Gap between bands −2 and −1 of a Dirac cone in a square superlattice with plane group p4

In the infinite plane, H = σ·p + U + mσz with p = −i∇ and

U = 0.3 C₁ + 0.4 C₂ − 0.2 C₃
m = 0.3
C₁ = cos x + cos y
C₂ = cos x cos y
C₃ = cos(2x + y) + cos(x − 2y)

The coordinates are the phases of the reciprocal basis vectors b₁ and b₂, the second anticlockwise of the first, and energies are in units of ħ|b₁| times the cone's velocity. Reciprocal vectors G = (h, j) have integer entries, and |G|² = h² + j². Number the bands in order as …, −1, 1, …, continuing from the bare cones. Bound Δ = min E₋₁(k) − max E₋₂(k).

Bounds, including those on ‖W‖ and |k| below, are rounded outwards (lower ones down, upper ones up). Percentages and bounds on Δ come from the printed numbers.

Subdivision bounds the two entries of W = U + mσz: −0.38 ≤ 0.3 + 0.3 C₁ + 0.4 C₂ − 0.2 C₃ ≤ 0.99 and −0.98 ≤ −0.3 + 0.3 C₁ + 0.4 C₂ − 0.2 C₃ ≤ 0.39. So ‖W‖ ≤ 0.99.

H has no lowest level, so a truncated matrix A gives no bound by itself. In the window |E| < 0.97, and for |k| ≤ 0.708, an omitted wave keeps a margin d = |G| − 0.708 − 0.99 − 0.97. If every d is positive, the omitted block of H − E has an inverse between ±1/d, even while W is being switched on. So by the Schur complement, with N states kept, bands −2 and −1 lie between levels N/2 − 1 and N/2 of A − R and the same levels of A + R, where R = Σ W|p⟩⟨p|W/d over the omitted states. A bound counts only if it falls inside the window. Where a coarse search puts the edges:

states | least d | E₋₂ at (1/2, 0), in A | certified | E₋₁ at M, in A | certified
18 | (√4 − 0.708) − 1.96 ≈ −0.67 | −0.6189 | no bound | −0.5043 | no bound
42 | (√8 − 0.708) − 1.96 ≈ 0.16 | −0.5776 | [−0.607, −0.542] | −0.4655 | [−0.51, −0.40]
90 | (√16 − 0.708) − 1.96 ≈ 1.33 | −0.57601 | [−0.57643, −0.57556] | −0.4621 | [−0.4627, −0.4615]
162 | (√26 − 0.708) − 1.96 ≈ 2.43 | −0.57581 | [−0.57582, −0.57580] | −0.46189 | [−0.46190, −0.46188]

In A, E₋₂ is too low with 18, 42 or 90 states, and E₋₁ is too low with 18, 42 or 90 states. The lattice's symmetries, with the spin turned to match, leave 1/4 of the zone, a triangle with corners Γ = (0, 0), M = (1/2, 1/2) and M′ = (1/2, −1/2).

k | bare cones | E₋₂ | E₋₁
Γ | −1.00, 0 | [−0.839, −0.838] | [−0.208, −0.207]
(1/2, 0) | −0.50, −0.50 | [−0.576, −0.575] | [−0.394, −0.393]
M | −0.71, −0.71 | [−0.623, −0.622] | [−0.462, −0.461]

A is affine in k. On a triangle, the top Ritz value of A + R in the centre's states up to band −2 is convex, and so greatest at a corner. Six triangles give E₋₂ ≤ −0.520:

corners | top Ritz value there
Γ, (1/4, 0), (1/4, −1/4) | −0.828, −0.695, −0.670
Γ, (1/4, 1/4), (1/4, 0) | −0.828, −0.670, −0.695
(1/4, −1/4), (1/2, 0), M′ | −0.662, −0.520, −0.570
(1/4, 0), (1/4, 1/4), (1/2, 0) | −0.691, −0.674, −0.529
(1/4, 0), (1/2, 0), (1/4, −1/4) | −0.691, −0.529, −0.674
(1/4, 1/4), M, (1/2, 0) | −0.661, −0.571, −0.521

For E₋₁, add to A − R a large multiple of the projector on the centre's states up to band −2. By its rank, the least eigenvalue is still at most the level that bounds E₋₁. That is concave, and so least at a corner. Six triangles give E₋₁ ≥ −0.503:

corners | least eigenvalue there
Γ, (1/4, 1/4), (1/2, 0) | −0.218, −0.350, −0.451
Γ, (1/2, 0), (1/4, −1/4) | −0.218, −0.451, −0.349
(1/4, −1/4), (1/2, −1/4), M′ | −0.381, −0.435, −0.503
(1/4, −1/4), (1/2, 0), (1/2, −1/4) | −0.366, −0.417, −0.440
(1/4, 1/4), (1/2, 1/4), (1/2, 0) | −0.367, −0.440, −0.417
(1/4, 1/4), M, (1/2, 1/4) | −0.381, −0.503, −0.435

Conversely, E₋₂ ≥ −0.57582 at X = (1/2, 0) and E₋₁ ≤ −0.46188 at M′, so Δ ≤ 0.11394. The slack is the distance to that, as a share of its size. Now bisect the worst cell repeatedly, each half keeping its parent's bound if that is better.

triangles | max E₋₂ ≤ | min E₋₁ ≥ | Δ ≥ | slack | time
6 + 6 | −0.520 | −0.503 | 0.017 | 85% | 0.5 s
24 + 24 | −0.5709 | −0.4620 | 0.1089 | 4.4% | 2.1 s
100 + 24 | −0.57580 | −0.46200 | 0.11380 | 0.12% | 4.7 s

So 0.11380 ≤ Δ ≤ 0.11394. Discarding the cells whose bounds rule them out puts the maximum within 0.0079 of X = (1/2, 0) and the minimum within 0.016 of M′, up to symmetry, so the gap is indirect.